A wire network of eight cells at flux 1/6 per square

· · · 1
2 3 4 5
6 7 8 ·

Equal digits mark the unit squares of one cell, and thin wires follow the cells' outlines. With f = 1/6 flux quanta per square, bound the lowest eigenvalue λ of (−i d/ds − a)², where a is the vector potential along a wire and junctions are Kirchhoff. In a superconductor, λ sets the Little–Parks shift of Tc.

Bounds are rounded outwards (lower ones down, upper ones up). Percentages come from the printed bounds.

From the picture's lower left corner, the junctions are at A(1, 2), B(2, 2), C(3, 2), D(4, 2), E(0, 1), F(1, 1), G(2, 1), H(3, 1), I(1, 0), J(2, 0). A ring of length P whose flux is δ from an integer costs at least (2πδ/P)². Share out each wire's kinetic energy among rings:

cells enclosed | wires | P | flux | level | share | share×level ≥
1 | CD CD′ | 4 | 1/6 | π²/144 | 1/2 | 0.0342
5 | CD CH DH | 4 | 1/6 | π²/144 | 1/6 | 0.0114
1, 5 | CD′ CH DH | 6 | 1/3 | π²/81 | 1/3 | 0.0406
2, 6 | AE AF EI FI | 6 | 1/3 | π²/81 | 1/6 | 0.0203
1, 4, 5 | BC BG CD′ DH GH | 8 | 1/2 | π²/64 | 1/6 | 0.0257
2, 3, 7 | AB AE BG EF FI GJ IJ | 8 | 1/2 | π²/64 | 1/3 | 0.0514
2, 6, 7 | AE AF EI FG GJ IJ | 8 | 1/2 | π²/64 | 1/6 | 0.0257
3, 4, 5 | AB AF BC CD DH FG GH | 8 | 1/2 | π²/64 | 1/6 | 0.0257
3, 4, 8 | AB AF BC CH FG GJ HJ | 8 | 1/2 | π²/64 | 1/6 | 0.0257
4, 5, 8 | BC BG CD DH GJ HJ | 8 | 1/2 | π²/64 | 1/6 | 0.0257
4, 7, 8 | BC BG CH FG FI HJ IJ | 8 | 1/2 | π²/64 | 1/6 | 0.0257
6, 7, 8 | EF EI FG GH HJ IJ | 8 | 1/2 | π²/64 | 1/3 | 0.0514

No wire's shares may exceed 1 in all, and each wire collects share×level from every ring through it. The phase θ is for later.

wire | cells beside it | ℓ | θ = 2πf∫x dy | share used | cost per probability
AB | 3 | 1 | 0 | 2/3 | 0.0514 + 0.0257 + 0.0257 = 0.1028
AE | 2 | 2 | 0 | 2/3 | 0.0203 + 0.0514 + 0.0257 = 0.0974
AF | 2, 3 | 1 | −π/3 | 2/3 | 0.0203 + 0.0257 + 0.0257 + 0.0257 = 0.0974
BC | 4 | 1 | 0 | 5/6 | 0.0257 + 0.0257 + 0.0257 + 0.0257 + 0.0257 = 0.1285
BG | 3, 4 | 1 | −2π/3 | 5/6 | 0.0257 + 0.0514 + 0.0257 + 0.0257 = 0.1285
CD | 1, 5 | 1 | 0 | 1 | 0.0342 + 0.0114 + 0.0257 + 0.0257 = 0.0970
CD′ | 1 | 3 | −π/3 | 1 | 0.0342 + 0.0406 + 0.0257 = 0.1005
CH | 4, 5 | 1 | −π | 5/6 | 0.0114 + 0.0406 + 0.0257 + 0.0257 = 0.1034
DH | 5 | 2 | −4π/3 | 1 | 0.0114 + 0.0406 + 0.0257 + 0.0257 + 0.0257 = 0.1291
EF | 2, 6 | 1 | 0 | 2/3 | 0.0514 + 0.0514 = 0.1028
EI | 6 | 2 | 0 | 2/3 | 0.0203 + 0.0257 + 0.0514 = 0.0974
FG | 3, 7 | 1 | 0 | 1 | 0.0257 + 0.0257 + 0.0257 + 0.0257 + 0.0514 = 0.1542
FI | 6, 7 | 1 | −π/3 | 2/3 | 0.0203 + 0.0514 + 0.0257 = 0.0974
GH | 4, 8 | 1 | 0 | 2/3 | 0.0257 + 0.0257 + 0.0514 = 0.1028
GJ | 7, 8 | 1 | −2π/3 | 5/6 | 0.0514 + 0.0257 + 0.0257 + 0.0257 = 0.1285
HJ | 8 | 2 | −π | 5/6 | 0.0257 + 0.0257 + 0.0257 + 0.0514 = 0.1285
IJ | 7 | 1 | 0 | 1 | 0.0514 + 0.0257 + 0.0257 + 0.0514 = 0.1542

The cheapest wire bounds the whole, so λ ≥ 0.0970, set by CD. From above, London's trial state has constant modulus. If its phase winds (0, 0, 0, 0, 0, 0, 0, 0) times around the cells, its loop currents 2πj obey Kirchhoff's equations, with lengths as resistances and winding − flux as the source:

4j₁ − j₅ = −1/6
4j₂ − j₃ − j₆ = −1/6
−j₂ + 4j₃ − j₄ − j₇ = −1/6
−j₃ + 4j₄ − j₅ − j₈ = −1/6
−j₁ − j₄ + 4j₅ = −1/6
−j₂ + 4j₆ − j₇ = −1/6
−j₃ − j₆ + 4j₇ − j₈ = −1/6
−j₄ − j₇ + 4j₈ = −1/6

Thus j ≈ (−0.06363, −0.09771, −0.12723, −0.12114, −0.08786, −0.09695, −0.12341, −0.10281), and Σj×(right side) ≈ 0.13679. Times 4π², over the total length 23, this gives λ ≤ 0.2348. The windings (0, 0, 1, 0, 0, 0, 0, 0) give the next-lowest value, 0.3568.

Solving on each wire gives an exact count. The levels below k² number Σ⌊kℓ/π⌋ plus the negative pivots of the Hermitian matrix with diagonal Σ cot kℓ and off-diagonals −Σexp(iθ)/sin kℓ.

Here every kℓ is below π, so only the pivots count.

k | pivots, A to J | count
0.4508 | 4.92, 5.13, 5.39, 1.47, 3.22, 4.52, 5.18, 0.735, 1.55, 0.0094 | 0
0.4509 | 4.92, 5.13, 5.39, 1.47, 3.22, 4.51, 5.18, 0.731, 1.54, −0.0011 | 1

The count gives 0.203220 ≤ λ ≤ 0.203311. The rings reach 48% of that upper bound, and London's exceeds it by 15%.

The three methods at this and other fields:

flux f | rings' bound, best shares | λ | London's bound | windings
1/12 | 0.0311 | 0.0576 to 0.0577 | 0.0587 | (0, 0, 0, 0, 0, 0, 0, 0)
1/6 | 0.102 | 0.203220 to 0.203311 | 0.235 | (0, 0, 0, 0, 0, 0, 0, 0)
1/4 | 0.195 | 0.327 to 0.328 | 0.432 | (0, 0, 1, 0, 0, 0, 0, 0)
1/3 | 0.148 | 0.431 to 0.432 | 0.551 | (0, 0, 0, 1, 0, 0, 1, 0)
5/12 | 0.225 | 0.472 to 0.473 | 0.604 | (0, 1, 0, 1, 0, 0, 1, 0)
1/2 | 0.308 | 0.438 to 0.439 | 0.559 | (0, 0, 1, 0, 1, 1, 0, 1)